Can the atom K⁺μ⁻ bind an electron?

With rounded mass ratios and Coulomb forces alone, (K⁺, μ⁻, e⁻) has masses 966, 207 and 1 and charges 1, −1 and −1. In the 3D continuum (ħ = 1),
H = p₁²/1932 + p₂²/414 + p₃²/2 − 1/r₁₂ − 1/r₁₃ + 1/r₂₃.
E is the bottom of the spectrum at zero total momentum.

Bounds within the proof are rounded outwards (lower ones down, upper ones up), with their coefficients rounded in the safe direction. Percentages come from the printed numbers.

1. Splitting off the atom. The atom's reduced mass is at least 170, so its ground state φ lies at least 63.75 below its other states. Particle 3, at R from the atom's centre of mass, has a reduced mass M < 1 and feels W = 1/r₂₃ − 1/r₁₃. Write ψ = φ·f(R) + χ, with χ orthogonal to φ at each R. The energy above the atom is then χ's part, f's part and their cross term. Without the repulsion, particle 3's kinetic energy and attraction are at least the hydrogenic −M/2. So χ's part is at least 63.25‖χ‖².

2. The static potential. In φ, particles 1 and 2 form clouds e^(−1932r) and e^(−414r) about the centre of mass, so W averages to (966 + 1/R)e^(−1932R) − (207 + 1/R)e^(−414R). With x = 207R the negative term is x(1 + x)e^(−2x)/(207R²) < 0.3/(207R²), so the average is above −0.0015/R².

3. The coupling. With t = r/R, R²/|R − r|² averages over directions to Σ t^(2ℓ)/(2ℓ + 1) for t < 1, and to Σ t^(−2ℓ−2)/(2ℓ + 1) for t > 1. The ℓ = 0 term is at most 1, and the rest integrate over ln r to Σ 1/(2ℓ(ℓ + 1)) = 1/2. A cloud e^(−2x) has the weight 4x³e^(−2x) ≤ 13.5e^(−3) < 0.68 per unit of ln r. So each term of W has a mean square below (1 + 0.68/2)/R², and, as their signs differ, ⟨W²⟩ < 2.68/R². Using up χ's margin, 2|⟨χ|W|φf⟩| ≤ 63.25‖χ‖² + 0.0424∫f²/R², since 2.68/63.25 ≤ 0.0424.

4. Hardy's inequality. The kinetic energy of f is at least ∫f²/(8R²), and 0.0015 + 0.0424 < 1/8. So no state lies below the atom, while spreading f out approaches it.

Result: E is exactly the atom's energy, −966·207/(2·1173) ≈ −85.24, so nothing binds. The proof uses 35.1% of Hardy's term. It would still work for a third particle of mass 2.8, as 0.0015 + 2.68/(63.75 − 2.8/2) ≤ 1/(8·2.8).

Second case. With rounded mass ratios and Coulomb forces alone, (K⁺, μ⁻, e⁺) has masses 966, 207 and 1 and charges 1, −1 and 1. In the 3D continuum (ħ = 1),
H = p₁²/1932 + p₂²/414 + p₃²/2 − 1/r₁₂ + 1/r₁₃ − 1/r₂₃.

1. Splitting off the atom. The atom's reduced mass is at least 170, so its ground state φ lies at least 63.75 below its other states. Particle 3, at R from the atom's centre of mass, has a reduced mass M < 1 and feels W = 1/r₁₃ − 1/r₂₃. So χ's part is at least 63.25‖χ‖².

2. The static potential. In φ, particles 1 and 2 form clouds e^(−1932r) and e^(−414r) about the centre of mass, so W averages to (207 + 1/R)e^(−414R) − (966 + 1/R)e^(−1932R). That's positive, as the attracting cloud is the wider.

3. The coupling. As in the last case.

4. Hardy's inequality. The kinetic energy of f is at least ∫f²/(8R²), and 0.0424 < 1/8.

Result: E is exactly the atom's energy, −966·207/(2·1173) ≈ −85.24, so nothing binds. The proof uses 33.9% of Hardy's term. It would still work for a third particle of mass 2.9, as 2.68/(63.75 − 2.9/2) ≤ 1/(8·2.9).